Error bounds on the electric field gradient at As in AsSe

AsSe has a bond of 2.16 Å, with z pointing from As to Se. Ĥ is the Coulomb Hamiltonian of 11 electrons (56 more are frozen) in 8 orbitals: 11σ² 12σ² 13σ² 7π⁴ 8π¹ of Hartree–Fock (ROHF) in cc-pVTZ, and the 2 virtual combinations closest to the STO-3G space. Its rounded integrals define a finite-basis problem, not the continuum one. Energies are in mEh, with totals counted from E(ROHF) = −4634.133 Eh. The spin-averaged Fock levels are 11σ −931 (67% on Se), 12σ −681 (62% on As), 13σ −420, 7π −388/−375, 8π −144/27 and 14σ 275 (54% on As). Percentages are uncertified weights of orbitals on atoms and, below, of vectors in excitations i → a of the ROHF determinant (only the largest are listed).

ψ is the lowest of 252 ²B₁ states (in C₂v), and A is the electric field gradient at As, Σq(3z² − r²)/r⁵ over all other charges q, about that nucleus (in a.u.). Operators are projected on these states. Atomic orbitals are the valence STO-3G functions, projected on the active orbitals and Löwdin-orthogonalized. Enclose ⟨A⟩ in ψ from the means E, a and standard deviations σ, Δ of Ĥ, A in trial states φ: Ritz vectors in the Hartree–Fock determinant's Krylov spaces. A sharp floor under the second level may be used. Bounds are rounded outwards. Widths are taken from the printed bounds; other table entries, intermediate steps and diagnostics use unrounded values.

As an exception, ratios quoted in the text come from the printed numbers. Bounds on sin θ are rounded up, and the worst-case cos θ down.

The one-electron matrix of A has the rounded eigenvalues −8.24, −0.11, −0.03, −0.02, −0.01, 0.01, 2.86, 3.31, and the nuclei and frozen electrons add 0.11. Filling the unrounded ones from either end with 6 up spins and 5 down spins gives A₋ = −16.8 ≤ A ≤ A₊ = 12.4. Shell by shell, ROHF gives 0.109 (nuclei and frozen electrons) − 2×0.379 (11σ) − 2×0.080 (12σ) − 2×3.079 (13σ) + 4×0.568 (7π) + 2.431 (8π) ≈ −2.3. The determinant's Δ² = 2×3.79² (13σ → 14σ) + 2×1.39² (7π → 8π) + 2×1.21² (11σ → 14σ) + 1.03² (7π → 8π) + 2×0.615² (12σ → 14σ) ≈ 6.1², and its σ² = 228² is 35% 13σ 7π → 8π 14σ, 24% 7π² → 8π² and 12% 13σ² → 14σ². The second ²B₁ level (92% 7π → 8π), rounded down, is β = 60. A verified Cholesky factorization of Ĥ − β plus a rank-one term proves that only ψ lies below it (this step needs the whole matrix, and is not timed below).

Write ψ = φ cos θ + χ sin θ, with χ ⊥ φ. Any admixture of levels above β adds to the spread of φ's energy, so (Temple, Eckart) tan θ ≤ σ/(β − E), which for Krylov 2 is 102.4/(60 + 46.9): at worst, sin θ = 0.692 and cos θ = 0.7218. If B ⪰ 0 has mean b in φ, Cauchy–Schwarz gives ⟨B⟩ ≥ ⟨ψ|B|φ⟩²/b ≥ (b cos θ − Δ sin θ)²/b for a positive bracket (Weinhold). Here a = −2.25 and Δ = 6.148. For B = A + 16.8 the bracket is 14.55×0.7218 − 6.148×0.692 = 6.25, so ⟨A⟩ ≥ −16.8 + 6.25²/14.55 ≈ −14.2. For B = 12.4 − A the bracket is 14.65×0.7218 − 6.148×0.692 = 6.32, so ⟨A⟩ ≤ 12.4 − 6.32²/14.65 ≈ 9.7.

The same steps for each trial state, with the milliseconds taken to find it, give:
φ | dimension | ms | E | σ | a | Δ | sin θ ≤ | lower | upper
ROHF | 1 | <0.1 | 0.0 | 228 | −2.27 | 6.12 | 0.967 | A₋ | A₊
Krylov 2 | 2 | 0.2 | −46.9 | 102 | −2.25 | 6.15 | 0.692 | −14.2 | 9.7
Krylov 4 | 4 | 0.4 | −56.4 | 39.9 | −1.97 | 6.20 | 0.325 | −7.1 | 3.1
Krylov 6 | 6 | 0.5 | −58.2 | 17.5 | −1.64 | 6.13 | 0.147 | −3.7 | 0.4
Krylov 8 | 8 | 0.6 | −58.6 | 8.48 | −1.48 | 6.07 | 0.0714 | −2.5 | −0.5
Krylov 12 | 12 | 0.9 | −58.7 | 1.42 | −1.42 | 6.10 | 0.0120 | −1.57 | −1.26
Krylov 16 | 16 | 1 | −58.7 | 0.182 | −1.435 | 6.09 | 0.00154 | −1.454 | −1.416
Krylov 24 | 24 | 1 | −58.7 | 0.00215 | −1.43526 | 6.09 | 1.82×10⁻⁵ | −1.43548 | −1.43503

The ROHF value, −2.265654, is first excluded by Krylov 12, and Krylov 24 proves that correlation in this space raises ⟨A⟩ by 0.83017 to 0.83063 a.u. ⟨A⟩ is negative, as Krylov 8 is the first to prove. The width at Krylov 24 is 0.054% of 0.831, the distance from ROHF's −2.266 to the uncertified true −1.435.

Diagonalization (uncertified) gives E₀ = −58.71 and ⟨A⟩ = −1.435258, and locates the slack. For some of the trial states, the table compares the bound on sin θ that an exact E₀ would allow with the true value, and then shows what the error χ is made of and how much it changes ⟨A⟩:
φ | E − E₀ | Eckart's √((E − E₀)/(β − E₀)) | true sin θ | χ | unsigned cosine of χ and (A − a)φ | linear term, sin 2θ ⟨χ, Aφ⟩ | ⟨A⟩ − a
Krylov 2 | 12 | 0.32 | 0.17 | 45% singles | 0.38 | 0.77 | 0.82
Krylov 4 | 2.3 | 0.15 | 0.094 | 73% singles | 0.47 | 0.54 | 0.53
Krylov 6 | 0.50 | 0.065 | 0.044 | 88% singles | 0.38 | 0.21 | 0.21
Krylov 8 | 0.11 | 0.030 | 0.020 | 77% singles | 0.18 | 0.045 | 0.046
Krylov 12 | 0.0046 | 0.0063 | 0.0046 | 87% singles | 0.36 | −0.020 | −0.020

At Krylov 4, the bound on sin θ is 3.5 times the truth: it allows for an error only 119 above E₀, while the root-mean-square excitation is 427.

With Krylov 24's sin θ ≤ 1.82×10⁻⁵, other observables are bounded too:
observable | range | ROHF | a | Δ | lower | upper
quadrupole moment Θ_zz, ½Σq(3z² − r²) over all charges q, about the centre of nuclear charge (in ea₀²) | [−17.3, 25.6] | 1.3063 | 1.41191 | 6.87 | 1.41166 | 1.41217
spin population of As, n↑ − n↓ on that atom for the largest S_z | [−2, 3] | 0.8167 | 0.827641 | 0.751 | 0.827614 | 0.827669

Varying As–Se, with new orbitals, Krylov 24 gives:
As–Se | β − E | σ | sin θ ≤ | range | a | Δ | lower | upper
1.90 Å | 169 | 0.00187 | 1.11×10⁻⁵ | [−18.3, 12.8] | −2.88260 | 6.75 | −2.88276 | −2.88245
2.16 Å | 119 | 0.00215 | 1.82×10⁻⁵ | [−16.8, 12.4] | −1.43526 | 6.09 | −1.43548 | −1.43503
2.50 Å | 78 | 0.0707 | 0.000911 | [−14.8, 12.3] | −0.112 | 5.22 | −0.122 | −0.102
3.50 Å | 58 | 0.415 | 0.00713 | [−12.4, 12.3] | 1.055 | 2.98 | 1.012 | 1.099

So ⟨A⟩ rises at each step from 1.90 Å to 3.50 Å, and it has opposite signs at 2.50 Å and 3.50 Å.